Building a superpotential for a sum of two powers, one function at a time

In the continuum in three dimensions, H = −∇² + V(r) (ħ = 1, mass ½), with V(r) = r³ + √r. Bound the lowest level E with ℓ = 0 and with ℓ = 1 by factorizing H. Errors are relative to the kinetic energy.

Bounds are rounded outwards (lower ones down, upper ones up). Errors come from the printed numbers, unless stated otherwise.

For ℓ = 0 and any φ(r), let A = d/dr − 1/r + φ. On reduced radial functions H = A†A + L, where L = V + φ′ + 2φ/r − φ², so E ≥ inf L (Barta), as A†A ≥ 0. If the solution of Au = 0 has a finite norm and energy, it gives the upper bound ⟨L⟩. Maximizing inf L is a convex problem. Of 35 candidate terms, each step adds the one that does best and can be rounded and proved in interval arithmetic, with near ties going to the shorter formula. A few of the others, picked by rank, are compared with it, using unrounded and uncertified optima. The tables give each step's bounds, L at a few radii, and the time to round and prove the lower bound. Errors are measured from the middle of the node count's interval.

1. Alone, r leaves an error of 9.5%. Using r/√(4 + r²) instead would make it 2.3 times as large, and using r/(4 + r²) instead would make it 3.5 times as large. With φ = 1.4r, L = 4.2 + √r − 1.96r² + r³ ≥ 4.2, tightest at r ≈ 0 and 1.2. Here u = r exp(−0.7r²).
2. Adding a constant removes 9.7% of the error. That gain would be 102% as large with r e^(−25r²) (a longer formula, which leaves nearly the same error), 98% with r^(1/4) and 16% with r^(3/2). With φ = 1.35r + 0.0004, L = 0.0008/r + 4.04999984 + √r − 0.00108r − 1.8225r² + r³ ≥ 4.22, tightest at r ≈ 0.014 and 1.1. Here u = r exp(−0.0004r − 0.675r²).
3. Adding r e^(−0.25r²) removes 96% of the error. That gain would be 99% as large with r/√(4 + r²), 84% with r e^(−0.5r) and 35% with 1/r. With φ = 1.745r + 0.03 − 0.496r e^(−0.25r²), L = 0.06/r + 5.2341 + √r − 0.1047r − 3.045025r² + r³ − 1.488e^(−0.25r²) + 0.02976r e^(−0.25r²) + 1.97904r²e^(−0.25r²) − 0.246016r²e^(−0.5r²) ≥ 4.3985, tightest at r ≈ 0.55 and 1.4.
4. Adding r/(4 + r²) removes 51% of the error. That gain would be 99% as large with r e^(−r²). With φ = 1.69r + 0.021 − 0.74r e^(−0.25r²) + 1.273r/(4 + r²), φ′ = 1.69 + 0.37(r² − 2)e^(−0.25r²) − 1.273(2 + r)(r − 2)/(4 + r²)² and L ≥ 4.4024, tightest at r ≈ 0.86 and 1.5.
5. Adding r/√(4 + r²) removes 53% of the error. That gain would be 46% as large with r e^(−5r). With φ = 3.1r + 0.025 + 0.17r e^(−0.25r²) + 2.891r/(4 + r²) − 5.4667r/√(4 + r²), φ′ = 3.1 + 0.085(2 − r²)e^(−0.25r²) − 2.891(2 + r)(r − 2)/(4 + r²)² − 21.8668/(4 + r²)^(3/2) and L ≥ 4.4044, tightest at r ≈ 0.41, 0.98 and 1.8.

A validated node count gives 4.40617745 < E < 4.40617747, with a kinetic energy near 2.17.
step | lower | error | upper | error | L(0.2) | L(0.54) | L(0.91) | L(1.4) | L(2) | time
1 | 4.2 | 9.5% | 4.4158 | 0.44% | 4.58 | 4.52 | 4.28 | 4.29 | 5.77 | 7 ms
2 | 4.22 | 8.6% | 4.426 | 0.91% | 4.44 | 4.41 | 4.25 | 4.40 | 6.17 | 30 ms
3 | 4.3985 | 0.35% | 4.40630 | 0.0056% | 4.4480 | 4.3991 | 4.4007 | 4.3986 | 4.542 | 70 ms
4 | 4.4024 | 0.17% | 4.406226 | 0.0022% | 4.4151 | 4.4044 | 4.4025 | 4.4037 | 4.4720 | 0.1 s
5 | 4.4044 | 0.082% | 4.4061801 | 0.00012% | 4.4298 | 4.4052 | 4.4046 | 4.4053 | 4.4059 | 0.1 s

Refitting without one term multiplies the final unrounded error by 4.2 (r), 52 (a constant), 1.1 (r e^(−0.25r²)), 3.3 (r/(4 + r²)) and 2.2 (r/√(4 + r²)). At step 5 the dual optimum (uncertified), the lowest-energy distribution that these terms can't rule out, puts probabilities 0.2806, 0.6222 and 0.0972 at r ≈ 0.4085, 1.047 and 1.786. Its ⟨r⟩ ≈ 0.940 and ⟨V⟩ ≈ 2.23 compare with the true 0.943 and 2.24.

For ℓ = 1, L = V + φ′ + 4φ/r − φ².

1. Alone, r leaves an error of 6.7%. Using r/√(25 + r²) instead would make it 1.4 times as large, and using r/(25 + r²) instead would make it 1.7 times as large. With φ = 1.46r, L = 7.3 + √r − 2.1316r² + r³ ≥ 7.03, tightest at r ≈ 1.3. Here u = r² exp(−0.73r²).
2. Adding r e^(−0.04r²) removes 50% of the error. That gain would be 98% as large with r/√(25 + r²). With φ = 2.7r − 1.266r e^(−0.04r²), L = 13.5 + √r − 7.29r² + r³ − 6.33e^(−0.04r²) + 6.93768r²e^(−0.04r²) − 1.602756r²e^(−0.08r²) ≥ 7.16, tightest at r ≈ 0 and 1.5. Here u = r² exp(−1.35r² − 15.825e^(−0.04r²)).
3. Adding 1/r removes 44% of the error. That gain would be about as large with r e^(−25r²). With φ = 2.83r − 1.44r e^(−0.04r²) + 0.00004/r, L = 0.0001199984/r² + 14.1497736 + √r − 8.0089r² + r³ − 7.1998848e^(−0.04r²) + 8.2656r²e^(−0.04r²) − 2.0736r²e^(−0.08r²) ≥ 7.216, tightest at r ≈ 0.048 and 1.3.

A validated node count gives 7.287433 < E < 7.287434, with a kinetic energy near 3.83.
step | lower | error | upper | error | L(0.4) | L(0.82) | L(1.2) | L(1.6) | L(2) | time
1 | 7.03 | 6.7% | 7.310 | 0.59% | 7.66 | 7.32 | 7.05 | 7.20 | 8.19 | 7 ms
2 | 7.16 | 3.3% | 7.2888 | 0.036% | 7.59 | 7.41 | 7.22 | 7.17 | 7.35 | 30 ms
3 | 7.216 | 1.9% | 7.28832 | 0.023% | 7.398 | 7.302 | 7.219 | 7.284 | 7.544 | 70 ms

These factorizations alone put the excitation energy between 2.809 and 2.884.